Moment hierarchy for the mixed-spin (1/2, 3/2) Heisenberg model on a bond-depleted kagome lattice, J = (1, 1)

Spins 1/2 (A sites) and 3/2 (B sites) sit on an infinite kagome lattice with 1/3 of its bonds removed. Its 2D cell has nine sites (A1 to A6, B1 to B3), and A5(−1,1) is A5 shifted by (−1,1) cells. Each cell's twelve bonds form two symmetry classes:
class 1, J₁ = 1: A1–B1, A2–B2, A3–B1, A4–B3, A5–B3, A6–B2 (making three-site paths)
class 2, J₂ = 1: A1–A2, A1–A5(−1,1), A2–A4(0,1), A3–A4, A3–A6(−1,0), A5–A6 (making hexagons)
H = Σ J Sᵢ·Sⱼ counts each bond once, with ħ = 1. Bound the ground-state energy per site, e.

Bounds and proved ranges are rounded outwards (lower ends down, upper ends up). Gaps and percentages come from the printed numbers.

Let c₁, c₂ be the means of ⟨S·S⟩ over each class. Then e = (2/3)c₁ + (2/3)c₂. Squares give a first bound. Their four-spin terms cancel by S×S = iS, and an unbonded pair is given its extreme S·S.
Let S be A1's spin, and L₁ the spin of B1 and L₂ the sum over A2, A5(−1,1). For U = −2.84 S − 0.5 L₁ − 0.22 L₂ + iS×(L₁ + 0.45 L₂) and V = 1.42 + S·(L₁ + 0.45 L₂),
  0 ≤ U†·U + V² = 8.0656 + 9.36 S·L₁ + 4.6831 S·L₂ + L₁² + 0.895 L₁·L₂ + 0.200275 L₂².
On average S·L₁ = c₁, S·L₂ = 2c₂, L₁² = 3.75, L₁·L₂ ≤ 1.5 and L₂² ≤ 2, so 9.36 c₁ + 9.3662 c₂ ≥ −13.55865.
Multiplying by 0.07118 gives e ≥ −0.96511 + R, with the remainder R = 0.00043 c₁ − 0.00002 c₂ (rounded away from zero). Since c₁ ≥ −5/4 and c₂ ≤ 1/4, R ≥ −0.00055. So e ≥ −0.9657.

Any state bounds e from above. These repeat a unit along the given cell vectors, perhaps with commuting or disjoint gates on top, so that interval arithmetic can evaluate them on the infinite lattice.
optimized unit | repeated by | e ≤
27 unentangled spins | (1,1) (1,−2) | −0.6279
27 spins with 36 commuting gates exp(−iθSᶻSᶻ), one a bond, in local axes | (1,1) (1,−2) | −0.8313
two 12-site and one 3-site cluster | (1,1) (1,−2) | −0.8725
two 12-site and one 3-site cluster joined by two 4-site and four 3-site gates | (1,1) (1,−2) | −0.8848

The matrix ⟨P†Q⟩ over any list of operators is positive semidefinite in every state. A ground state averaged over symmetries keeps its energy, so entries can be equated under translations and 6 point operations, and many vanish or coincide by spin symmetries and time reversal. Optimizing over the remaining entries, or moments, is a semidefinite program, whose dual certificate is verified in interval arithmetic. Lists are centred on A1 and B1, with 1 included, and reach is the sum of an operator's sites' distances from the centre, in bonds. For example, with A1, B1, A2 as sites 0 to 2, the matrix's real part, summed over components, includes
P \ Q | S₀ | S₁ | S₂ | iS₀×S₁ | iS₀×S₂
S₀ | 3/4 | c₁ | c₂ | −c₁ | −c₂
S₁ | c₁ | 15/4 | ⟨S₁·S₂⟩ | c₁ | 0
S₂ | c₂ | ⟨S₁·S₂⟩ | 3/4 | 0 | c₂
iS₀×S₁ | −c₁ | c₁ | 0 | 15/8 − (1/2)c₁ | (1/2)⟨S₁·S₂⟩
iS₀×S₂ | −c₂ | 0 | c₂ | (1/2)⟨S₁·S₂⟩ | 3/8 − (1/2)c₂

rung | operators added (how many at each centre) | moments | e ≥ | relative gap to −0.8848 | uncertified c₁, c₂ | seconds
1 | Sᵢ to reach 1 (4+3) | 6 | −1.6181 | 83% | −1.68, −0.75 | <0.1
2 | Sᵢ to reach 6 (58+53) | 172 | −1.5208 | 72% | −1.58, −0.70 | <0.1
3 | Sᵢ·Sⱼ on bonds to reach 5 (16+14) | 223 | −1.0570 | 19% | −1.14, −0.44 | <0.1
4 | Sᵢ×Sⱼ on bonds to reach 8 (29+28) | 429 | −0.9219 | 4.2% | −1.16, −0.22 | 0.2
5 | rank-2 SᵢSⱼ on bonds to reach 5 (16+14) | 429 | −0.9219 | 4.2% | −1.16, −0.22 | 0.2
6 | products of spins two steps apart to reach 2 (24+15) | 752 | −0.9148 | 3.4% | −1.17, −0.20 | 0.4
7 | three-spin products to reach 3 (32+20) | 1363 | −0.9123 | 3.1% | −1.17, −0.20 | 1
8 | Sᵢ to reach 8 (96+93); Sᵢ×Sⱼ on bonds to reach 10 (46+38); products of spins two steps apart to reach 6 (102+99); three-spin products to reach 6 (72+60) | 4490 | −0.9101 | 2.9% | −1.17, −0.20 | 25
Rank 2 is the symmetric traceless part of the tensor product, and pairs two steps apart get all three products. Three-spin products live on connected triples, as Sᵢ(Sⱼ·Sₖ) and Sᵢ·(Sⱼ×Sₖ). The levels of a two-arm star require c₁ + c₂ ≥ −1.5, but rungs 1, 2 and 3 have −2.43, −2.28 and −1.58. Rung 4 has −1.38.

Starting from rung 7's −0.9123, each group of operators is either dropped or extended by one shell, and the extensions' gains were used to choose rung 8:
operators | e ≥ if dropped | next reach (how many) | moments | e ≥ if extended
Sᵢ | −0.9370 | 7 (75+73) | 1634 | −0.9121
Sᵢ·Sⱼ on bonds | −0.9124 | 7 (27+26) | 1467 | −0.9123
Sᵢ×Sⱼ on bonds | −0.9222 | 9 (44+38) | 1609 | −0.9119
rank-2 SᵢSⱼ on bonds | −0.9123 | 7 (27+26) | 1467 | −0.9123
products of spins two steps apart | −0.9137 | 4 (57+45) | 1762 | −0.9114
three-spin products | −0.9148 | 5 (40+28) | 1563 | −0.9121
Dropping Sᵢ costs most, 0.0247 or 90% of that rung's gap. Of the extensions that were run, that of products of spins two steps apart gains most, 0.0009 or 3.3% of that rung's gap. Adding Sᵢ·Sⱼ on bonds gained 0.4638 at first, but only 0.0001 of that is lost by dropping them now.

Rung 8 raises the −0.9657 worked out above to −0.9101, with a separate certificate that isn't printed. So −0.9101 ≤ e ≤ −0.8848, which is 0.2569 to 0.2822 below the unentangled state's −0.6279. Diagonalizing 9 sites with periods (1,0) (0,1) gives an uncertified −0.8896. Minimizing and maximizing a mean under rung 7 and e ≤ −0.8848 bounds it too.
symmetry-averaged mean | rung 8, uncertified | best trial state | proved range
c₁ | −1.170 | −1.174 | −1.244 to −1.020
c₂ | −0.195 | −0.153 | −0.307 to −0.083
S·S on A1–B2 (2 steps) | 0.415 | not run | 0.187 to 0.566
S·S on A1–A4(0,1) (2 steps) | 0.119 | not run | −0.098 to 0.210
S·S on A1–A4 (3 steps) | −0.081 | not run | −0.174 to 0.045
S·S on A1–A3(0,1) (3 steps) | −0.092 | not run | −0.287 to 0.210
S·S on A1–B3 (4 steps) | 0.184 | not run | not run

At other values of J₂, rung 7 and a state with commuting gates, its repeating unit and angles chosen afresh for each row, give these bounds, beside the rung's uncertified means:
J₂ | e ≥ | e ≤ | relative gap | c₁ | c₂ | S·S on A1–B2
0.25 | −0.8430 | −0.7499 | 12% | −1.25 | −0.08 | 0.26
0.5 | −0.8592 | −0.7716 | 11% | −1.23 | −0.12 | 0.32
0.75 | −0.8823 | −0.7982 | 11% | −1.20 | −0.16 | 0.38
1.25 | −0.9487 | −0.8701 | 9.0% | −1.13 | −0.24 | 0.47
1.5 | −0.9910 | −0.9139 | 8.4% | −1.08 | −0.27 | 0.50
2 | −1.0897 | −1.0128 | 7.6% | −1.00 | −0.32 | 0.53